A ladder of bounds on the lowest ¹Σ⁺, ³Σ⁺ and ³Π levels of Li₂H⁵⁺ (line with spacings R and 3R/2, R = 1 bohr)

Two electrons move in the continuum around fixed nuclei: Li(1), H and Li(2) lie on a line in that order, with spacings R and 3R/2, where R = 1. In atomic units Ĥ = h₁ + h₂ + 1/r₁₂, with h = −∇²/2 − 3/r_Li(1) − 1/r_H − 3/r_Li(2). Energies omit the nuclear repulsion, 3/1 + 3/1.5 + 9/2.5 = 8.6. The point group is C∞v, of whose rotations about the z axis only multiples of 45° are used to sort the states. In each of the sectors ¹Σ⁺ (totally symmetric), ³Σ⁺ and ³Π (transforming like x), the levels are E₀ ≤ E₁ ≤ …, with each multiplet counted once. Enclose E₀.

Bounds are rounded outwards (lower ones and ρ down, upper ones up). Percentage gaps come from the printed numbers.

The simplest bound unites the centres. With the hydrogen-like g_A = −∇²/2 − 7/r_A, h = (3/7)g_Li(1) + (1/7)g_H + (3/7)g_Li(2), so dropping the repulsion and filling each g's shells gives at least −49 for singlets (1s²) and −30.625 for triplets (1s 2s). The states of h below −1.61 are counted by the eigenvalues above 1 of its Birman–Schwinger kernel. Expanding that in 1518 Sturmians, with a bound on the rest, shows that eigenvalue number 18 is at most 0.954, so there are only 17: 7×σ + 4×π + δ. Gaussian orbitals |i⟩ approximate those, and 5×σ + 3×π + δ more allow for correlation. Bounds on their residuals prove h ≥ Σ eᵢ|i⟩⟨i| − 1.61(1 − P), where P projects on all 30. These are the main ones used below, with their radius about the centre of charge, their mean inverse distance from each kind of centre (which shows where they sit) and their e:

orbital | √⟨r²⟩ | ⟨1/r_Li(1)⟩ | ⟨1/r_H⟩ | ⟨1/r_Li(2)⟩ | e
1σ | 1.26 | 2.87 | 1.11 | 0.46 | −6.770
2σ | 1.36 | 0.47 | 0.70 | 2.92 | −6.391
3σ | 1.07 | 1.03 | 1.55 | 0.83 | −4.056
1π | 1.56 | 0.72 | 0.80 | 0.59 | −3.154
4σ | 2.2 | 0.72 | 0.65 | 0.45 | −2.625
2π | 1.9 | 0.62 | 0.61 | 0.70 | −2.587

¹Σ⁺ has 12·13/2 (σ⊗σ) + 7·8/2 (π⊗π) + 2·3/2 (δ⊗δ) = 109 configurations. ³Σ⁺ has 12·11/2 (σ⊗σ) + 7·6/2 (π⊗π) + 2·1/2 (δ⊗δ) = 88 configurations. ³Π has 12·7 (σ⊗π) + 7·2 (π⊗δ) = 98 configurations. Without repulsion a configuration has its bare energy, the sum of its e. A state with an electron outside P is only known to lie above −6.770 − 1.61 = −8.380, a ceiling on every bound from these orbitals. Bazley's projection restores part of the repulsion: by Cauchy–Schwarz, 1/r₁₂ is at least the operator that is (Q r₁₂ Q)⁻¹ on a set Q of configurations and 0 elsewhere, so that replacement lowers every level.

Alone in Q, a configuration is lifted by 1/⟨r₁₂⟩, which is less than its true ⟨1/r₁₂⟩, while the others stay at their bare energies. The lowest few are:

sector | configuration | bare | ⟨r₁₂⟩ | bare + 1/⟨r₁₂⟩ | ⟨1/r₁₂⟩
¹Σ⁺ | (1σ)² | −6.770 − 6.770 = −13.540 | 0.8040 | −12.30 | 1.78
¹Σ⁺ | 1σ 2σ | −6.770 − 6.391 = −13.161 | 2.308 | −12.73 | 0.540
¹Σ⁺ | (2σ)² | −6.391 − 6.391 = −12.782 | 0.8156 | −11.56 | 1.80
¹Σ⁺ | 1σ 3σ | −6.770 − 4.056 = −10.826 | 1.360 | −10.09 | 1.06
³Σ⁺ | 1σ 2σ | −6.770 − 6.391 = −13.161 | 2.438 | −12.75 | 0.431
³Σ⁺ | 1σ 3σ | −6.770 − 4.056 = −10.826 | 1.512 | −10.16 | 0.776
³Σ⁺ | 2σ 3σ | −6.391 − 4.056 = −10.447 | 1.741 | −9.87 | 0.673
³Σ⁺ | 1σ 4σ | −6.770 − 2.625 = −9.395 | 2.003 | −8.90 | 0.607
³Π | 1σ 1π | −6.770 − 3.154 = −9.924 | 1.797 | −9.37 | 0.668
³Π | 2σ 1π | −6.391 − 3.154 = −9.545 | 2.066 | −9.06 | 0.567
³Π | 1σ 2π | −6.770 − 2.587 = −9.357 | 2.209 | −8.90 | 0.571
³Π | 2σ 2π | −6.391 − 2.587 = −8.978 | 2.038 | −8.49 | 0.630

With Q made of all configurations of the lowest orbitals (15 s in all), each sector's first two levels are bounded as follows:

orbitals | size of Q in ¹Σ⁺ | E₀ ≥ | E₁ ≥ | size of Q in ³Σ⁺ | E₀ ≥ | E₁ ≥ | size of Q in ³Π | E₀ ≥ | E₁ ≥
1 | 1 | −13.161 | −12.782 | 0 | −13.161 | −10.826 | 0 | −9.924 | −9.545
2 | 3 | −12.762 | −12.175 | 1 | −12.751 | −10.826 | 0 | −9.924 | −9.545
3 | 6 | −12.755 | −12.139 | 3 | −12.742 | −10.159 | 0 | −9.924 | −9.545
5 | 7 | −12.755 | −12.137 | 3 | −12.742 | −10.159 | 3 | −9.368 | −9.357
8 | 13 | −12.752 | −12.118 | 7 | −12.741 | −10.151 | 8 | −9.360 | −9.057
12 | 25 | −12.751 | −12.098 | 16 | −12.738 | −10.128 | 14 | −9.358 | −9.054
17 | 39 | −12.750 | −12.092 | 27 | −12.738 | −10.124 | 32 | −9.349 | −9.046
23 | 63 | −12.747 | −12.064 | 47 | −12.735 | −10.112 | 55 | −9.344 | −9.042
30 | 109 | −12.746 | −11.969 | 88 | −12.734 | −10.092 | 98 | −9.333 | −9.035

For a normalized ψ of K symmetrized correlated Gaussians, λ = ⟨Ĥ⟩ is an upper bound and r = (Ĥ − λ)ψ is the residual. If λ < ρ ≤ E₁, then (Ĥ − E₀)(Ĥ − ρ) ≥ 0, which gives Temple's E₀ ≥ λ − ‖r‖²/(ρ − λ). Even with half its kinetic energy, h is certified to stay above −13.1. So with T the electrons' kinetic energy and any s > 0, Ĥ + c ≥ (T + s)/2 for c = 26.2 + s/2. Dividing the product by Ĥ + c discounts the residual's short wavelengths, and gives the weighted bound E₀ ≥ λ − μ(ρ + c)/(ρ − λ) for a certified μ ≥ 2⟨r|(T + s)⁻¹|r⟩. Both norms are rounded up far enough to cover the rounding of λ.

¹Σ⁺ has ρ = −11.969, s = 5 and c = 28.7:

K | λ | ‖r‖² | μ | Temple's bound | weighted bound | seconds
4 | −12.523 | 39.8 | 0.390 | −84.4 | −24.302 | 0.05
8 | −12.688 | 22.6 | 0.0840 | −44.2 | −14.643 | 0.1
16 | −12.729 | 14.2 | 0.0221 | −31.5 | −13.216 | 0.3
32 | −12.7392 | 7.38 | 0.00496 | −22.33 | −12.8470 | 0.7
64 | −12.7409 | 3.21 | 0.000647 | −16.90 | −12.7550 | 1.6
128 | −12.74120 | 1.29 | 4.80×10⁻⁵ | −14.42 | −12.74224 | 5.0
256 | −12.7412218 | 0.436 | 4.45×10⁻⁶ | −13.306 | −12.7413183 | 20

In the last row ρ − λ = 0.7722218, so the weighted bound subtracts 4.45×10⁻⁶·16.731/0.7722218 ≤ 0.0000965.

³Σ⁺ has ρ = −10.092, s = 5 and c = 28.7:

K | λ | ‖r‖² | μ | Temple's bound | weighted bound | seconds
4 | −12.522 | 39.9 | 0.387 | −29.0 | −15.486 | 0.05
8 | −12.685 | 22.5 | 0.0812 | −21.37 | −13.268 | 0.1
16 | −12.723 | 13.6 | 0.0178 | −17.90 | −12.849 | 0.2
32 | −12.7300 | 6.07 | 0.00254 | −15.04 | −12.7480 | 0.5
64 | −12.73100 | 2.59 | 0.000241 | −13.713 | −12.73270 | 1.6
128 | −12.731097 | 0.968 | 1.84×10⁻⁵ | −13.098 | −12.731227 | 5.3
256 | −12.7311035 | 0.379 | 2.15×10⁻⁶ | −12.875 | −12.7311187 | 22

In the last row ρ − λ = 2.6391035, so the weighted bound subtracts 2.15×10⁻⁶·18.608/2.6391035 ≤ 0.0000152.

³Π has ρ = −9.035, s = 5 and c = 28.7 (its Gaussians also reach ³Φ, which Bazley's bound puts above −8.380):

K | λ | ‖r‖² | μ | Temple's bound | weighted bound | seconds
4 | −9.196 | 16.4 | 0.138 | −111.1 | −26.052 | 0.1
8 | −9.276 | 12.4 | 0.0685 | −60.8 | −14.866 | 0.3
16 | −9.312 | 7.93 | 0.0246 | −38.0 | −11.059 | 0.9
32 | −9.3239 | 4.44 | 0.00561 | −24.7 | −9.7058 | 1.9
64 | −9.3263 | 2.27 | 0.00106 | −17.12 | −9.3979 | 4.6
128 | −9.3267 | 1.12 | 0.000215 | −13.17 | −9.3412 | 14
256 | −9.32678 | 0.509 | 5.40×10⁻⁵ | −11.08 | −9.33042 | 45

In the last row ρ − λ = 0.29178, so the weighted bound subtracts 5.40×10⁻⁵·19.665/0.29178 ≤ 0.00364.

Here are the lower bounds together. In brackets is each one's gap to the best upper bound, relative to the ionization energy (the ion's ground energy, from a separate trial function, less this level's upper bound: −6.769 + 12.741 = 5.972 for ¹Σ⁺, −6.769 + 12.731 = 5.962 for ³Σ⁺, −6.769 + 9.326 = 2.557 for ³Π).

method | ¹Σ⁺ | ³Σ⁺ | ³Π
united centres | −49 (607%) | −30.625 (300%) | −30.625 (833%)
bare | −13.540 (13%) | −13.161 (7.2%) | −9.924 (23%)
Bazley, one configuration | −13.161 (7.0%) | −12.751 (0.33%) | −9.545 (8.5%)
Bazley, 30 orbitals | −12.746 (0.080%) | −12.734 (0.049%) | −9.333 (0.24%)
Temple | −13.306 (9.5%) | −12.875 (2.4%) | −11.08 (69%)
weighted | −12.7413183 (0.0016%) | −12.7311187 (0.00025%) | −9.33042 (0.14%)
E₀ ∈ | [−12.7413183, −12.7412218] | [−12.7311187, −12.7311035] | [−9.33042, −9.32678]

³Σ⁺ − ¹Σ⁺ is in [0.0101031, 0.0102148], and the first row whose bound on ³Σ⁺ proves that order is "Bazley, 30 orbitals". ³Π − ¹Σ⁺ is in [3.4108018, 3.4145383], and the first row whose bound on ³Π proves that order is "bare". Adding 8.6 for the centres puts ¹Σ⁺ above −4.142, at least 4.858 above separated ground-state Li²⁺ + Li²⁺ + H⁺ (−9/2 − 9/2 = −9). Adding 8.6 for the centres puts ³Σ⁺ above −4.132, at least 4.868 above separated ground-state Li²⁺ + Li²⁺ + H⁺. The lowest triplet is ³Σ⁺, as the same methods give ³Π ≥ −9.33042 and at least −8.380 in every other sector. The last trial functions have these means, which are not bounds (Σ runs over the electrons, and equivalent centres are averaged):

state | kinetic energy | r₁₂ | 1/r₁₂ | Σ1/r_Li(1) | Σ1/r_H | Σ1/r_Li(2)
¹Σ⁺ | 8.778 | 2.44 | 0.436 | 3.363 | 1.798 | 3.356
³Σ⁺ | 8.888 | 2.47 | 0.424 | 3.366 | 1.781 | 3.388
³Π | 5.685 | 2.19 | 0.532 | 3.404 | 1.808 | 1.175